Stark shift of benzimidazole at 15 kV/cm

Treat benzimidazole (SMILES c1ccc2[nH]cnc2c1) as a rigid rotor with principal axes a, b and c, ignoring nuclear spin. Its calculated dipole (B3LYP/def2-SVPD) is 0.7 D along the a axis and 3.41 D along the b axis. With no angular momentum about the field, a state is a function of the field's direction n = (x, y, z) in the frame (a, b, c). In GHz, with its rounded rotational constants, a coupling of 0.5034 per D·kV/cm and L = −i n×∇ on the unit sphere,

H = 3.92 L_x² + 1.67 L_y² + 1.17 L_z² − 5.3x − 25.7y.

Bound its lowest eigenvalue E, and how well 15 kV/cm orients the dipole. All claims are about this model, not about experiment.

Bounds, including derived ones and any figure marked "at least", are rounded outwards (lower ones down, upper ones up), and the field term's minimum is rounded down. Gaps and percentages come from the printed bounds.

The field term alone gives E ≥ −26.2409. To use the kinetic energy, take Barta's bound E ≥ min Hψ/ψ with ψ = exp(k·n). The linear part of this local energy is (2.84k_x − 5.3)x + (5.09k_y − 25.7)y, when k_z = 0, and the rest is −3.92(n×k)_x² − 1.67(n×k)_y² − 1.17(n×k)_z². Cancelling the linear part, with k ≈ (1.87, 5.05, 0), proves E ≥ −105.8, worse than before. The better choice k = (0.4, 1.6, 0) has

Hψ/ψ ≈ −4.164x − 17.556y − 2.995x² + 1.498xy − 0.187y² − 10.302z².

Add 10.31(x² + y² + z² − 1), which is zero, and complete the squares:

7.315(x + 0.1024y − 0.2846)² + 10.05(y − 0.8526)² + 0.0076z² − 18.205.

Done in exact fractions, this gives E ≥ −18.21.

From above, k = (0.6, 2.2, 0) has |⟨n⟩| = coth 2|k| − 1/(2|k|) = 0.780954, with |k| = 2.28035, and energy (0.780954/2.28035)(1.42·0.6² + 2.545·2.2² − 5.3·0.6 − 25.7·2.2). Hence E ≤ −16.05.

For a convergent ladder, keep the spherical harmonics up to J, and within the rest replace the field term by its minimum, about −26.2409. That lowers H and leaves only shell J + 1 coupled; higher shells lie above 1.17(J + 2)(J + 3) − 26.2409. At J = 0 the coupled levels solve E = −5.3²/[3(−23.40 − E)] − 25.7²/[3(−21.15 − E)], the rest of shell 1 lies at −20.65, and the bound is the least of all these.

J | lower | Ritz (upper) | gap/|E| | time
0 | −30 | 0 | 184% | 7 ms
1 | −24 | −12 | 74% | 4 ms
2 | −18.0 | −15.7 | 14% | 5 ms
3 | −16.36 | −16.22 | 0.86% | 6 ms
4 | −16.2812 | −16.2750 | 0.038% | 7 ms
5 | −16.27852 | −16.27831 | 0.0013% | 7 ms
6 | −16.278446 | −16.278441 | 3.1×10⁻⁵% | 10 ms
7 | −16.278445 | −16.278444 | 6.1×10⁻⁶% | 10 ms

So the exponentials miss E by 12% from below and 1.4% from above, and the ladder passes them at J = 2 and J = 3. Second-order perturbation theory, −(5.3²/2.84 + 25.7²/5.09)/3 = −46.6, is too low by at least 30. Harmonic libration about the field, with quanta 7.836 and 14.17, gives half their sum less 26.2409, or −15.24, too high by at least 1.0. Taken alone, the dipole along a gives [−2.1813, −2.1812] and the dipole along b gives [−15.769, −15.768]; their sum is too low by at least 1.6.

E is concave in the field, and its slope against the relative field is −√(5.3² + 25.7²)⟨cos⟩, for the angle between dipole and field. At 14.85 and 15.15 kV/cm it is at least −16.07169 and −16.48549, against at most −16.27844 midway. So (−16.07169 + 16.27844)/0.01 ≤ √(5.3² + 25.7²)⟨cos⟩ ≤ (−16.27844 + 16.48549)/0.01, and for benzimidazole ⟨cos⟩ lies in [0.7878, 0.7891]. The last Ritz state has ⟨n⟩ = (0.19, 0.766, 0), uncertified, for a dipole along (0.202, 0.979, 0). The next eigenvalue of this H, 2.84 above E without a field, lies in [−8.444710, −8.444707] by the last row's matrices, which is 7.83373 to 7.83374 above it.

Gaps and ratios use the printed bounds unless stated. Intermediate decimals and uncertified values are each rounded from full precision. The comparisons with E use the table's best bounds, which are tighter than the worked exponentials'.